Finite-size gap criteria for a 4-state chain with a matrix-product ground state

On an infinite chain with the states |0⟩, |1⟩, |2⟩, |3⟩, Ω has amplitudes ⋯A(s₁)A(s₂)⋯, where
A(0) = [[1,−1], [−1,1]]
A(1) = [[2,−2], [1,0]]
A(2) = [[2,1], [0,1]]
A(3) = [[1,1], [2,1]]
In H = Σhᵢ, each h projects 2 adjacent sites on the kernel of their density matrix in Ω. Bound the bulk gap Δ.

All bounds are rounded outwards (lower ones down, upper ones up). The percentage width comes from the printed bounds, as does the percentage after “at least”, which is rounded down.

The entries of A(s₁)A(s₂) give the 2-site states that occur in Ω:
(1,1): 2|00⟩ + |01⟩ + 2|02⟩ − |03⟩ + 4|10⟩ + 2|11⟩ + 4|12⟩ − 2|13⟩ + |20⟩ + 5|21⟩ + 4|22⟩ + 4|23⟩ + 3|31⟩ + 2|32⟩ + 3|33⟩
(1,2): −2|00⟩ − 2|01⟩ − 4|10⟩ − 4|11⟩ − |20⟩ − 4|21⟩ + 3|22⟩ + 3|23⟩ − 2|31⟩ + 2|32⟩ + 2|33⟩
(2,1): −2|00⟩ − |01⟩ − 2|02⟩ + |03⟩ + |10⟩ + 2|11⟩ + 2|12⟩ + |13⟩ − |20⟩ + |21⟩ + 2|23⟩ + |30⟩ + 5|31⟩ + 4|32⟩ + 4|33⟩
(2,2): 2|00⟩ + 2|01⟩ − |10⟩ − 2|11⟩ + |12⟩ + |13⟩ + |20⟩ + |22⟩ + |23⟩ − |30⟩ − 4|31⟩ + 3|32⟩ + 3|33⟩
They span 4 of 16 dimensions. Products of length 1 span all 2×2 matrices and 2 sites have exactly 4 zero-energy states. So on any longer stretch those differ only by their end indices, and Ω is the infinite chain's only one. The range of h is the orthogonal complement, spanned by these vectors:
|00⟩ − |01⟩ + |03⟩
|02⟩ + |13⟩ + |30⟩
|00⟩ − |01⟩ − |02⟩ − |03⟩
|00⟩ − 2|20⟩
|01⟩ − |10⟩ + |22⟩ − |23⟩ − |30⟩ + |31⟩
|03⟩ − |10⟩ + |21⟩ + |22⟩ − |23⟩ + |30⟩
|02⟩ − |03⟩ + |10⟩ − |20⟩ − |21⟩ − |23⟩ + |33⟩
|03⟩ + 2|10⟩ − |11⟩ − |21⟩
|01⟩ + |02⟩ + |11⟩ − |12⟩ − |13⟩ − |21⟩ + |30⟩ + |32⟩
|01⟩ − |10⟩ − |11⟩ − |12⟩ + |21⟩ + |31⟩ − |32⟩ + |33⟩
|00⟩ + |01⟩ − |02⟩ − |10⟩ − |11⟩ + |12⟩ + |30⟩ + |31⟩ − |32⟩
|02⟩ − |13⟩ − |20⟩ − |23⟩ + 2|32⟩ − |33⟩

H² is H plus anticommutators, and only those of overlapping terms can be negative. Projectors obey {h₁,h₂} ≥ −c(h₁ + h₂), where c² is the largest eigenvalue x < 1 of h₁h₂. Its distinct blocks with such an x above 0:
On the 64 states connected to |000⟩ h₁ and h₂ have ranks 48 and 48; x = 0.241
So c ≤ 0.491: H² ≥ (1 − 2c)H gives Δ ≥ 0.018.

Finite-size criteria. Let εₘ be the least nonzero level of m consecutive terms. Here ε₄ ≥ 0.3343, so for weights wⱼ the translates of (Σwⱼhⱼ)² sum to at least ε₄(Σwⱼ)²H/4, by Cauchy–Schwarz. That sum counts the products of terms n apart with weight qₙ = Σwⱼwⱼ₊ₙ. Compared with q₁H², it lacks only products of commuting terms, which are ≥ 0, and h² = h bounds its excess.
Knabe's flat weights: w = (1, 1, 1, 1), q = (4, 3, 2, 1), so 3H² + H ≥ (4²/4)·0.3343H, and Δ ≥ 0.1124.
Gosset and Mozgunov's j(m + 1 − j): w = (2, 3, 3, 2), q = (26, 21, 12, 4), so 21H² + 5H ≥ (10²/4)·0.3343H, and Δ ≥ 0.159.

The transfer map E(X) = ΣA(s)XA(s)ᵀ is [[10,−2,−2,7], [3,4,1,1], [3,1,4,1], [6,1,1,3]] on X₁₁,X₁₂,X₂₁,X₂₂. From (x − 3)(x − 13)(x² − 5x − 2) = 0 its top eigenvalue is λ = 13, with left eigenvector L = [[6,−1], [−1,4]] and right R = [[13,6], [6,9]]. The next in modulus is 5.37, so the correlation length is 1.13.

One site has density matrix [[120,105,92,−27], [105,264,130,135], [92,130,504,302], [−27,135,302,438]]/1326. A single mode Σₓe^(ikx)(Oₓ − ⟨O⟩)Ω is orthogonal to Ω, so Δ is at most its energy f/S, where f and S are the Fourier sums over all x of ⟨O₀†HOₓ⟩ and of the connected Cₓ = ⟨O₀†Oₓ⟩. Cₓ and S come from unrounded values. The 9 best distinct bounds from the |s⟩⟨t|, with k the best multiple of π/2 or π/3 for each O:
O | ⟨O⟩ | C₀, C₁, C₂ | f | k | S | Δ ≤
|0⟩⟨0| | 20/221 | 0.0823, 0.0197, 0.00787 | 0.1126 + 0.007713 cos k | 0 | 0.1485 | 0.811
|1⟩⟨0| | 35/442 | 0.0842, 0.0111, 0.00501 | 0.114 − 0.00222 cos k | 0 | 305426/2490891 | 0.912
|1⟩⟨1| | 44/221 | 0.159, −0.00158, −0.0000304 | 0.2117 − 0.06161 cos k | 0 | 0.1561 | 0.962
|1⟩⟨2| | 5/51 | 0.370, 0.0475, 0.00584 | 0.4407 − 0.0007781 cos k | 0 | 0.4783 | 0.920
|2⟩⟨0| | 46/663 | 0.0857, 0.00493, 0.00366 | 0.135 − 0.00546 cos k | 0 | 0.109 | 1.19
|2⟩⟨1| | 5/51 | 0.189, 0.0475, 0.00584 | 0.257 + 0.0649 cos k | 0 | 0.297 | 1.09
|2⟩⟨3| | 151/663 | 0.278, 0.0454, 0.0231 | 0.3614 + 0.01081 cos k | 0 | 0.4472 | 0.833
|3⟩⟨2| | 151/663 | 0.328, 0.0454, 0.0231 | 0.364 − 0.0786 cos k | 0 | 0.497 | 0.575
|3⟩⟨3| | 73/221 | 0.221, 0.0335, 0.0135 | 0.2623 + 0.007847 cos k | 0 | 0.3343 | 0.809
Optimizing a plane wave of one tensor B that replaces the A's on 1, 2, 3, 4 sites (12, 48, 192, 768 parameters, 3 s) gives Δ ≤ 0.250, 0.2480, 0.2477, 0.2477 at k = 0.

The lower bounds from each length follow. A semidefinite program also finds a γ for which H² − γH splits into positive m-term pieces and positive distant products, so Δ ≥ γ.
m | largest matrix | εₘ ≥ | Knabe | Gosset–Mozgunov | unknowns in the program | γ | seconds
2 | 64 | 0.5094 | 0.0188 | 0.0188 | 78 | 0.193 | 0.05
3 | 256 | 0.3899 | 0.0848 | 0.124 | 1830 | 0.2394 | 4
4 | 1024 | 0.3343 | 0.1124 | 0.159 | – | not run | 1

So 0.2394 ≤ Δ ≤ 0.2477, a width of 3.4% of the upper bound. The level ε₄ exceeds Δ by at least 34%.

Multiplying A(1) by t and rebuilding h gives these brackets, from γ on 3 terms and B on 3 sites:
t | correlation length | Δ
1/3 | 1.40 | 0.0291 to 0.154
1/2 | 1.40 | 0.0862 to 0.170
1 | 1.13 | 0.239 to 0.248
2 | 1.23 | 0.181 to 0.196
3 | 2.02 | 0.0369 to 0.0659